Ground-state phase diagram of the Ising model on the square-hexagon-dodecagon lattice

The infinite square-hexagon-dodecagon lattice has sites (1,−4), (3,−4), (4,−3), (4,−1), (−4,1), (3,1), (4,2), (−4,3), (1,3), (−3,4), (−1,4), (2,4), repeated with periods (5,5) and (−5,10), with metric R² = x² + xy + y². Each site has a spin σ = ±1, and H = Σ J σᵢσⱼ, counting each pair once, with couplings labelled by symmetry class.

class | R² | example | pairs per site
1 | 3 | (3,1) to (4,2) | 1/2
1′ | 3 | (4,−1) to (3,1) | 1/2
2 | 4 | (3,1) to (1,3) | 1/2
5 | 12 | (7,−1) to (3,1) | 1/2

Bound the ground-state energy per site, E₀, for all real J₁, J₁′, J₂ and J₅.

With spatial averages C = ⟨σᵢσⱼ⟩, the energy per site is E = (1/2)J₁C₁ + (1/2)J₁′C₁′ + (1/2)J₂C₂ + (1/2)J₅C₅. An inequality that holds in every state of a small cluster can be averaged over all the cluster's symmetry images. That makes it a linear constraint on these moments in any configuration, periodic or not. Below, a, b, c, … are the values on a cluster's sites, in order, and brackets give the classes of their pairs.

On the 4-site cluster a (3,1), b (4,−1), c (6,−2), d (4,2) [bc, da in class 1; ab in 1′; cd in 5], one of a = b, b = c, c ≠ d, d = a must fail. Their failure rates obey (1 − C₁′)/2 + 2(1 − C₁)/2 + (1 + C₅)/2 ≥ 1, or L₁ = 2 − 2C₁ − C₁′ + C₅ ≥ 0.
On the 4-site cluster a (3,1), b (4,2), c (6,−2), d (4,−1) [ab, cd in 1; da in 1′; bc in 5], one of a = b, b = c, c = d, d ≠ a must fail. Their failure rates obey 2(1 − C₁)/2 + (1 − C₅)/2 + (1 + C₁′)/2 ≥ 1, or L₂ = 2 − 2C₁ + C₁′ − C₅ ≥ 0.
On a (6,1), b (4,2), c (3,1), d (4,−1) [bc in 1; ab, cd in 1′; da in 5], one of a = b, b = c, c = d, d ≠ a must fail. Their failure rates obey 2(1 − C₁′)/2 + (1 − C₁)/2 + (1 + C₅)/2 ≥ 1, or L₃ = 2 − C₁ − 2C₁′ + C₅ ≥ 0.
On the rectangle a (7,−1), b (6,1), c (4,−1), d (3,1) [ab in 1; cd in 1′; bc, da in 5], one of a = b, b = c, c ≠ d, d = a must fail. Their failure rates obey (1 − C₁)/2 + 2(1 − C₅)/2 + (1 + C₁′)/2 ≥ 1, or L₄ = 2 − C₁ + C₁′ − 2C₅ ≥ 0.
On the sites of L₄, one of a = b, b ≠ c, c ≠ d, d ≠ a must fail. Their failure rates obey (1 − C₁)/2 + 2(1 + C₅)/2 + (1 + C₁′)/2 ≥ 1, or L₅ = 2 − C₁ + C₁′ + 2C₅ ≥ 0.
On a (3,1), b (4,2), c (6,1), d (4,−1) [ab in 1; bc, da in 1′; cd in 5], one of a = b, b ≠ c, c ≠ d, d ≠ a must fail. Their failure rates obey (1 − C₁)/2 + 2(1 + C₁′)/2 + (1 + C₅)/2 ≥ 1, or L₆ = 2 − C₁ + 2C₁′ + C₅ ≥ 0.
On a (3,1), b (4,−1), c (6,1), d (4,2) [da in 1; ab, cd in 1′; bc in 5], one of a = b, b = c, c = d, d ≠ a must fail. Their failure rates obey 2(1 − C₁′)/2 + (1 − C₅)/2 + (1 + C₁)/2 ≥ 1, or L₇ = 2 + C₁ − 2C₁′ − C₅ ≥ 0.
On the rectangle a (3,1), b (4,−1), c (6,1), d (7,−1) [cd in 1; ab in 1′; bc, da in 5], one of a = b, b = c, c ≠ d, d = a must fail. Their failure rates obey (1 − C₁′)/2 + 2(1 − C₅)/2 + (1 + C₁)/2 ≥ 1, or L₈ = 2 + C₁ − C₁′ − 2C₅ ≥ 0.
On the sites of L₈, one of a = b, b ≠ c, c ≠ d, d ≠ a must fail. Their failure rates obey (1 − C₁′)/2 + 2(1 + C₅)/2 + (1 + C₁)/2 ≥ 1, or L₉ = 2 + C₁ − C₁′ + 2C₅ ≥ 0.
On a (6,1), b (4,−1), c (3,1), d (4,2) [cd in 1; bc, da in 1′; ab in 5], one of a = b, b ≠ c, c ≠ d, d ≠ a must fail. Their failure rates obey (1 − C₅)/2 + 2(1 + C₁′)/2 + (1 + C₁)/2 ≥ 1, or L₁₀ = 2 + C₁ + 2C₁′ − C₅ ≥ 0.
On the sites of L₁, one of a = b, b ≠ c, c ≠ d, d ≠ a must fail. Their failure rates obey (1 − C₁′)/2 + 2(1 + C₁)/2 + (1 + C₅)/2 ≥ 1, or L₁₁ = 2 + 2C₁ − C₁′ + C₅ ≥ 0.
On a (4,2), b (6,−2), c (4,−1), d (3,1) [bc, da in 1; cd in 1′; ab in 5], one of a = b, b ≠ c, c ≠ d, d ≠ a must fail. Their failure rates obey (1 − C₅)/2 + 2(1 + C₁)/2 + (1 + C₁′)/2 ≥ 1, or L₁₂ = 2 + 2C₁ + C₁′ − C₅ ≥ 0.

These, with the obvious 1 + C₂ ≥ 0 and 1 − C₂ ≥ 0, enclose a polytope with 16 vertices. As E is linear, its least value at a vertex bounds E₀ from below.

vertex | k with Lₖ = 0 | C₁ | C₁′ | C₂ | C₅ | E
I | 1, 2, 3, 4, 7, 8 | 1 | 1 | 1 | 1 | (J₁ + J₁′ + J₂ + J₅)/2
II | 1, 2, 3, 4, 7, 8 | 1 | 1 | −1 | 1 | (J₁ + J₁′ − J₂ + J₅)/2
III | 1, 2, 5, 6 | 1 | −1/3 | 1 | −1/3 | (3J₁ − J₁′ + 3J₂ − J₅)/6
IV | 1, 2, 5, 6 | 1 | −1/3 | −1 | −1/3 | (3J₁ − J₁′ − 3J₂ − J₅)/6
V | 7, 8, 11, 12 | −1 | 1/3 | 1 | 1/3 | (J₁′ + 3J₂ + J₅ − 3J₁)/6
VI | 7, 8, 11, 12 | −1 | 1/3 | −1 | 1/3 | (J₁′ + J₅ − 3J₁ − 3J₂)/6
VII | 5, 6, 9, 10, 11, 12 | −1 | −1 | 1 | −1 | (J₂ − J₁ − J₁′ − J₅)/2
VIII | 5, 6, 9, 10, 11, 12 | −1 | −1 | −1 | −1 | (−J₁ − J₁′ − J₂ − J₅)/2
IX | 1, 3, 5, 9 | 1/3 | 1/3 | 1 | −1 | (J₁ + J₁′ + 3J₂ − 3J₅)/6
X | 1, 3, 5, 9 | 1/3 | 1/3 | −1 | −1 | (J₁ + J₁′ − 3J₂ − 3J₅)/6
XI | 2, 4, 6, 10 | 1/3 | −1 | 1 | 1/3 | (J₁ − 3J₁′ + 3J₂ + J₅)/6
XII | 2, 4, 6, 10 | 1/3 | −1 | −1 | 1/3 | (J₁ − 3J₁′ − 3J₂ + J₅)/6
XIII | 3, 7, 9, 11 | −1/3 | 1 | 1 | −1/3 | (3J₁′ + 3J₂ − J₁ − J₅)/6
XIV | 3, 7, 9, 11 | −1/3 | 1 | −1 | −1/3 | (3J₁′ − J₁ − 3J₂ − J₅)/6
XV | 4, 8, 10, 12 | −1/3 | −1/3 | 1 | 1 | (3J₂ + 3J₅ − J₁ − J₁′)/6
XVI | 4, 8, 10, 12 | −1/3 | −1/3 | −1 | 1 | (3J₅ − J₁ − J₁′ − 3J₂)/6

Periodic structures realize these:
I: σ = +1 everywhere.
II: σ = −1 only where x − y ≡ 1 mod 3 (12-site cell).
III: σ = +1 only where x − y ≡ 2, 13 mod 15 (12-site cell).
IV: σ = −1 only where x + 2y ≡ 2, 7, 10 mod 15 (12-site cell).
V: σ = −1 only at (4,2), (−3,4), (−1,4), (2,4), (1,6), (1,8), with periods (5,5), (−5,10) (12-site cell).
VI: σ = −1 only at (4,−3), (8,1), (4,2), (1,3), (−3,4), (1,8), with periods (5,5), (−5,10) (12-site cell).
VII: σ = −1 only where x ≡ 1, 3 mod 5 (12-site cell).
VIII: σ = −1 only where 4x − y ≡ 4, 7, 8, 11 mod 15 (12-site cell).
IX: σ = −1 only where x + y ≡ 1, 2, 3, 4 mod 10 (24-site cell).
X: σ = −1 only where 5x + y ≡ 1, 4, 8, 13, 17, 22, 26, 29 mod 30 (24-site cell).
XI: σ = −1 only at (2,−11), (2,−6), (4,−6), (3,1), (6,1), (8,1), (−11,2), (−6,2), (1,3), (−6,4), (1,6), (1,8), with periods (5,5), (15,−15) (24-site cell).
XII: σ = −1 only at (2,−11), (1,−7), (4,−6), (4,−1), (−12,1), (8,1), (−6,2), (4,2), (1,3), (−3,4), (1,6), (1,11), with periods (5,5), (15,−15) (24-site cell).
XIII: σ = −1 only where x − y ≡ 2, 5, 7, 23, 25, 28 mod 30 (24-site cell).
XIV: σ = −1 only where x − y ≡ 2, 5, 10, 13, 22, 23 mod 30 (24-site cell).
XV: σ = −1 only where x + y ≡ 0 mod 2 (24-site cell).
XVI: σ = −1 only where x − y ≡ 1, 2 mod 6 (24-site cell).

As all 16 are realized, the bound is always exact. A realized vertex is a ground state wherever no adjacent vertex (in brackets) is lower, for example:
XIV: J₁ + J₅ ≥ 0 (II), J₅ ≥ J₁ + J₁′ (VI), J₁ + 3J₁′ + J₅ ≤ 0 (VIII), J₁ ≥ J₁′ + J₅ (X), J₂ ≥ 0 (XIII).
XV: J₁ + J₁′ ≥ 0 (I), J₁′ ≥ J₁ + J₅ (V), J₁ + J₁′ + 3J₅ ≤ 0 (VII), J₁ ≥ J₁′ + J₅ (XI), J₂ ≤ 0 (XVI).
XVI: J₁ + J₁′ ≥ 0 (II), J₁′ ≥ J₁ + J₅ (VI), J₁ + J₁′ + 3J₅ ≤ 0 (VIII), J₁ ≥ J₁′ + J₅ (XII), J₂ ≥ 0 (XV).

The last table starts from the box in which each moment has its own range, and admits the Lₖ by cluster size. It counts the region's vertices and those that a structure realizes. The searches whose results were kept took 0.02 s, with candidate clusters and inequalities already listed.

inequalities | vertices | realized | relative volume
none | 16 | 4 | 2.25
up to 4 sites | 16 | 16 | 1.00